Lowest level of a polyomino of 19 squares with free and attractive walls

· · · A · · ·
· B C D · E ·
F G H I J K L
· M N O P Q ·
· · R S · · ·

In the union of these 19 unit squares, a particle has the energy ∫|∇ψ|² + ∮αψ², so that ∂ψ/∂n + αψ = 0 on the boundary. Here α = −1 along the bottom of PQ; and α = 0 (free, or Neumann) on every other wall. Bound the lowest eigenvalue λ, in the continuum. Then bound the probabilities of some well-occupied squares.

Bounds, including those on probabilities, are rounded outwards (lower ones down, upper ones up). Gaps and the probabilities' ranges come from the printed bounds.

A constant ψ gives λ ≤ (−1×2)/19 = −2/19. Along a straight run of squares, the energy per unit probability is at least the lowest level of an interval with the same length and end coefficients.

direction | runs | length | α at the ends | level ≥
along x | A, E | 1 | 0, 0 | 0
along x | BCD | 3 | 0, 0 | 0
along x | FGHIJKL | 7 | 0, 0 | 0
along x | MNOPQ | 5 | 0, 0 | 0
along x | RS | 2 | 0, 0 | 0
along y | ADIOS | 5 | 0, 0 | 0
along y | BGM | 3 | 0, 0 | 0
along y | CHNR | 4 | 0, 0 | 0
along y | EKQ | 3 | −1, 0 | −1.010
along y | F, L | 1 | 0, 0 | 0
along y | JP | 2 | −1, 0 | −1.067

No square's two runs are cheaper than J's, so slicing gives λ ≥ −1.067.

From above, try a piecewise bilinear ψ with these corner values:

 ·  ·  ·  1  1  ·  ·  ·
 ·  1  1  1  1  3  3  ·
 0  1  1  1  2  3  3  4
 0  1  1  2  4  6  6  3
 ·  1  1  2  5 16 19  ·
 ·  ·  1  2  2  ·  ·  ·

Summed over A to S, ∫|∇ψ|² = (0 + 0 + 0 + 4 + 0 + 6 + 0 + 4 + 28 + 52 + 54 + 28 + 0 + 6 + 40 + 516 + 816 + 6 + 36)/6 = 266 and ∫ψ² = (36 + 36 + 36 + 58 + 324 + 12 + 36 + 58 + 196 + 532 + 756 + 586 + 36 + 84 + 400 + 2400 + 5376 + 84 + 288)/36 = 1889/6. The integral of ψ² is 1282/3 where α = −1. So λ ≤ −968/1889 ≤ −0.5124.

Hersch's method gives each shared edge its own number p, and adds p∫ψ² over that edge to the energy on one side and −p∫ψ² on the other, which changes nothing in total. Each square then separates into intervals with these Robin coefficients at their ends (α at walls), and λ is at least the lowest square's level. The table gives each interval's two coefficients and its ground state, with rounded constants and coordinates measured within the square, and adds up the exact levels, each rounded down.

square | x ends: ground state | y ends: ground state | level ≥
A | (0, 0): 1 | (−0.55, 0): cosh(0.817(1−y)) | −0.668
B | (0, −0.52): cosh(0.790x) | (−0.04, 0): cosh(0.201(1−y)) | −0.624 − 0.041 = −0.665
C | (0.52, −0.42): sinh(0.339x + 0.78) | (−0.47, 0): cosh(0.744(1−y)) | −0.115 − 0.554 = −0.669
D | (0.42, 0): cos(0.606(1−x)) | (−0.94, 0.55): cosh(1.02(1−y) + 0.61) | 0.367 − 1.033 = −0.666
E | (0, 0): 1 | (−0.55, 0): cosh(0.817(1−y)) | −0.668
F | (0, −0.55): cosh(0.817x) | (0, 0): 1 | −0.668
G | (0.55, −0.6): cosh(0.622x + 1.4) | (−0.29, 0.04): cosh(0.534(1−y) + 0.075) | −0.387 − 0.285 = −0.672
H | (0.6, −0.89): cosh(0.952x + 0.74) | (−0.14, 0.47): cos(0.487y + 0.28) | −0.907 + 0.237 = −0.670
I | (0.89, −0.71): sinh(0.653x + 0.94) | (−0.62, 0.94): sinh(0.488(1−y) + 0.57) | −0.427 − 0.238 = −0.665
J | (0.71, −0.17): cos(0.595x − 0.87) | (−0.77, 0): cosh(1.01(1−y)) | 0.354 − 1.015 = −0.661
K | (0.17, 0.55): cos(0.806x − 0.21) | (−1.07, 0.55): cosh(1.15(1−y) + 0.52) | 0.650 − 1.320 = −0.670
L | (−0.55, 0): cosh(0.817(1−x)) | (0, 0): 1 | −0.668
M | (0, −0.72): cosh(0.965x) | (0, 0.29): cos(0.514y) | −0.931 + 0.264 = −0.667
N | (0.72, −0.79): cosh(0.808x + 1.4) | (−0.13, 0.14): sinh(0.0904(1−y) + 0.77) | −0.654 − 0.009 = −0.663
O | (0.79, −1.36): cosh(1.41x + 0.64) | (0.87, 0.62): cos(1.15y − 0.65) | −1.979 + 1.312 = −0.667
P | (1.36, −0.34): sin(0.643x + 0.44) | (−1, 0.77): cosh(1.04(1−y) + 0.95) | 0.413 − 1.078 = −0.665
Q | (0.34, 0): cos(0.552(1−x)) | (−1, 1.07): sinh(0.989(1−y) + 1.6) | 0.304 − 0.979 = −0.675
R | (0, −0.63): cosh(0.887x) | (0, 0.13): cos(0.353y) | −0.788 + 0.124 = −0.664
S | (0.63, 0): cos(0.719(1−x)) | (0, −0.87): cosh(1.09y) | 0.517 − 1.191 = −0.674

Hence λ ≥ −0.675, set by Q. Subdividing tightens this. Each row below uses the optimal p on its grid for the lower bound, and Rayleigh–Ritz with piecewise biquadratic functions for the upper one. Graded parts grow as 1:3:5:… from both ends.

parts per side | numbers p | functions | lower | upper | gap/(−upper) | time
1 | 25 | 103 | −0.670 | −0.620 | 8.1% | 6 ms
2 equal | 126 | 357 | −0.650 | −0.628 | 3.5% | 10 ms
4 graded | 556 | 1321 | −0.6378 | −0.6319 | 0.93% | 30 ms
8 graded | 2328 | 5073 | −0.6342 | −0.6325 | 0.27% | 0.1 s
16 graded | 9520 | 19873 | −0.63308 | −0.63267 | 0.065% | 0.6 s

Add a potential ±v where the ground state has probability P. As a trial state it gives λ(±v) ≤ λ ± vP, so with λ ≤ −0.63267, Hersch's lower bounds on λ(+v) and λ(−v) confine P.

place | v | λ(+v) ≥ | λ(−v) ≥ | proved range of P | best trial state
Q | 0.1 | −0.58461 | −0.68428 | 48.0% to 51.7% | 49.8%
P | 0.1 | −0.61025 | −0.65724 | 22.4% to 24.6% | 23.5%
K | 0.2 | −0.61970 | −0.64788 | 6.4% to 7.7% | 7.0%
J | 0.2 | −0.62393 | −0.64342 | 4.3% to 5.4% | 4.9%